Onsager's bound for 82 ions in an anisotropic harmonic trap

82 classical point ions move in three dimensions: 50 of kind A (charge q = 1), 20 of kind B (charge q = 2) and 12 of kind C (charge q = 8). A pair at distance r has the energy qq′/r, and the trap gives each particle q(x² + 9y² + 16z²)/2. Enclose the lowest energy E₀.

Bounds are rounded outwards (lower ones down, upper ones up), and the balanced spring constants down. Gaps come from the printed bounds.

Onsager's idea is to smear each charge over a ball of radius a. By Newton's theorem that can only lower the repulsions, and it adds the self-energy 3q²/(5a). The result is a charged fluid, whose energy is convex in its density, so it can't lie below the fluid's equilibrium.

The fluid. A uniform ellipsoid with charge Q = 186 cancels the trap if its semi-axes have the product 3Q/26 = 279/13 and its depolarizing factors are 1/26, 9/26 and 8/13. The semi-axes X, Y, Z = 9.59851, 1.97698, 1.13098 balance spring constants of 0.99999, 8.99999, 15.99999, just below the true ones, which keeps the bound valid. Its energy is 0.9Q² R_F(X², Y², Z²) = 31136.4 × 0.264826362 ≈ 8245.740, with Carlson's elliptic integral.

Smearing also raises a particle's trap energy by (13/5)qa². The two costs are least at a³ = (3/26)q, when the ball has the fluid's density, and then total 0.9q²/a. The table uses the unrounded a.
kind | a | cost each | cost in all
A | 0.4868 | 1.84867 | 92.434
B | 0.6134 | 5.86917 | 117.383
C | 0.9737 | 59.15751 | 709.890
Subtracting 919.707 gives E₀ ≥ 7326.03.

The best of 300 numerical descents gives 7326.03 ≤ E₀ ≤ 7335.65. Smearing adds 23.58 to each of its second moments Σqx², which the table compares with the fluid's.
axis | fluid's edge | farthest particle | fluid's moment | crystal's | smeared crystal's
x | 9.60 | 8.82 | 3427 | 3400 | 3424
y | 1.98 | 1.63 | 145.4 | 122.7 | 146.3
z | 1.13 | 0.83 | 47.58 | 24.11 | 47.69

Overlapping balls account for 12.7% of the gap (uncertified, from unrounded values): 45 AA pairs within 0.97, the closest at 0.73 (1.2%); 47 AB pairs within 1.10, the closest at 0.85 (1.3%); 85 AC pairs within 1.46, the closest at 1.14 (4.9%); 17 BB pairs within 1.23, the closest at 0.98 (1.0%); 28 BC pairs within 1.59, the closest at 1.32 (2.8%) and 10 CC pairs within 1.95, the closest at 1.66 (1.5%). The rest is the smeared crystal's energy above the fluid's. Relative to the correlation energy, 910.1, by which the crystal undercuts the 8245.740 of the fluid, the gap is 1.1%. Other shapes, each at its best size, do no better:
smearing | lower bound | gap
hollow spheres | 7280.1 | 6.1%
Gaussian clouds | 7294.8 | 4.5%
balls of one radius, 0.823 | 7263.5 | 7.9%

By the virial theorem the trap holds a third of E₀, so in any ground state its energy is between 2442.01 and 2445.22.